Weighted Anderson clusters for a spin-(½, 1) Heisenberg strip with two sites, one triangle and two squares per cell

Each cell n ∈ ℤ has spins aₙ and bₙ of lengths ½ and 1 (ħ = 1), and

H = Σₙ [aₙ·aₙ₊₁ + aₙ·bₙ₊₁ + bₙ·aₙ₊₂ + aₙ·aₙ₊₂].

Bound the ground-state energy per cell, e, by sharing each coupling among its copies in a finite cluster, equally and then optimally.

Gaps come from the printed, rounded bounds.

If the translates of K add up to H, then e is at least K's lowest level. All bounds are verified and rounded outwards. On the consecutive sites a₁, b₁, a₂, b₂, a₃ (written a₁…a₃), equal shares give

K = (1/2) (a₁·a₂ + a₂·a₃) + a₁·b₂ + b₁·a₃ + a₁·a₃.

The sectors of K begin at −2.2014 for total spin ½ (6 multiplets), −2.167 for 3/2 (7), −1 for 5/2 (4) and 1.5 for 7/2 (1). The lowest is a root of 16λ³ + 32λ² − 13λ − 13. So e ≥ −2.202.

On b₁…b₄, equal shares give

K = (1/2) (a₂·a₃ + a₃·a₄ + a₂·b₃ + a₃·b₄ + b₁·a₃ + b₂·a₄) + a₂·a₄.

The lowest sectors of K begin at −1.980 for total spin ½ (30 multiplets), −2.023 for 3/2 (42), −1.936 for 5/2 (34) and −1.609 for 7/2 (18). So e ≥ −2.023.

The lowest multiplet has ⟨a₂·b₃⟩ = −0.84 and ⟨a₃·b₄⟩ = −0.74; ⟨b₁·a₃⟩ = −0.74 and ⟨b₂·a₄⟩ = −0.84. To first order, moving part of a positive coupling to a copy with a higher mean raises the level. Optimizing and rounding gives

K = 0.5 a₂·a₃ + 0.5 a₃·a₄ + 0.4 a₂·b₃ + 0.6 a₃·b₄ + 0.6 b₁·a₃ + 0.4 b₂·a₄ + a₂·a₄.

The lowest sectors of K begin at −1.968 for total spin ½, −2.009 for 3/2, −1.939 for 5/2 and −1.725 for 7/2. So e ≥ −2.009. This cluster's −2.008 in the table below uses the shares before rounding.

Matrix-product states of bond dimension χ give e ≤ −1.373 (χ = 2), −1.565 (χ = 4), −1.632 (χ = 8), −1.643 (χ = 16), −1.647 (χ = 32) and −1.648 (χ = 48). For 8 of the 12 clusters tried, picked by their results, the table has the lower bound with equal shares, that level's total spin, and the bound with optimized shares. A gap is the distance to −1.648 as a fraction of |e| ≈ 1.648.

cluster | spins | states | equal shares | total spin | gap | optimized | gap | time
a₁…a₃ | 5 | 72 | −2.202 | ½ | 34% | −2.202 | 34% | 0.01 s
a₁…b₃ | 6 | 216 | −2.224 | ½ | 35% | −2.202 | 34% | 0.04 s
b₁…b₄ | 7 | 648 | −2.023 | 3/2 | 23% | −2.008 | 22% | 0.03 s
a₁…b₄ | 8 | 1296 | −1.998 | 2 | 21% | −1.798 | 9.1% | 0.2 s
a₁…a₅ | 9 | 2592 | −1.995 | 3/2 | 21% | −1.757 | 6.6% | 0.6 s
b₁…b₅ | 9 | 3888 | −1.885 | 3 | 14% | −1.775 | 7.7% | 0.5 s
a₁…b₅ | 10 | 7776 | −1.885 | ½ | 14% | −1.743 | 5.8% | 3 s
a₁…a₆ | 11 | 15552 | −1.902 | 0 | 15% | −1.729 | 4.9% | 8 s

So −1.729 ≤ e ≤ −1.648. The lower bound comes from the row a₁…a₆, by a separate certificate that is not printed. Optimized, a₁…b₄ already beats the −1.885 of ten spins with equal shares. On a₁…a₅ optimizing gains 0.238. With the rest kept equal, reweighting aₙ·aₙ₊₁ alone recovers 2% of the unrounded gain; aₙ·bₙ₊₁ alone, 13%; bₙ·aₙ₊₂ alone, 13%; aₙ·aₙ₊₂ alone, 2% (separate gains need not add up).

On a₁…a₆, the rounded shares below, listed from left to right, prove e ≥ −1.730. This cluster's −1.729 in the table above uses the shares before rounding. At the optimum, some state of the lowest level gives all copies of a term one mean. The means are uncertified.

term | copies' means at equal shares | new shares | common mean at the optimum | trial state
aₙ·aₙ₊₁ | −0.13, −0.05, −0.19, −0.05, −0.13 | 0.03, 0.28, 0.38, 0.28, 0.03 | −0.108 | −0.125
aₙ·bₙ₊₁ | −0.92, −0.95, −0.66, −0.72 | 0.05, 0.01, 0.48, 0.46 | −0.718 | −0.694
bₙ·aₙ₊₂ | −0.72, −0.66, −0.95, −0.92 | 0.46, 0.48, 0.01, 0.05 | −0.718 | −0.694
aₙ·aₙ₊₂ | −0.20, −0.13, −0.13, −0.20 | 0.21, 0.29, 0.29, 0.21 | −0.185 | −0.136

Periodic rings have the uncertified energies per cell −1.3714 for 5 cells (above [−1.729, −1.648]) and −1.7115 for 6 (inside).

With coupling J on aₙ·aₙ₊₂, the cluster b₁…b₄ has these rounded best shares. The upper bounds use χ ≤ 16.

J | equal-share bound | shares of aₙ·aₙ₊₁ | aₙ·bₙ₊₁ | bₙ·aₙ₊₂ | e ≥ | e ≤
0.25 | −1.885 | 0.5, 0.5 | 0, 1 | 1, 0 | −1.6875 | −1.561
0.5 | −1.889 | 0.5, 0.5 | 0.2, 0.8 | 0.8, 0.2 | −1.773 | −1.584
1.5 | −2.254 | 0.5, 0.5 | 0.55, 0.45 | 0.45, 0.55 | −2.251 | −1.716
2 | −2.538 | 0.5, 0.5 | 0.75, 0.25 | 0.25, 0.75 | −2.494 | −1.804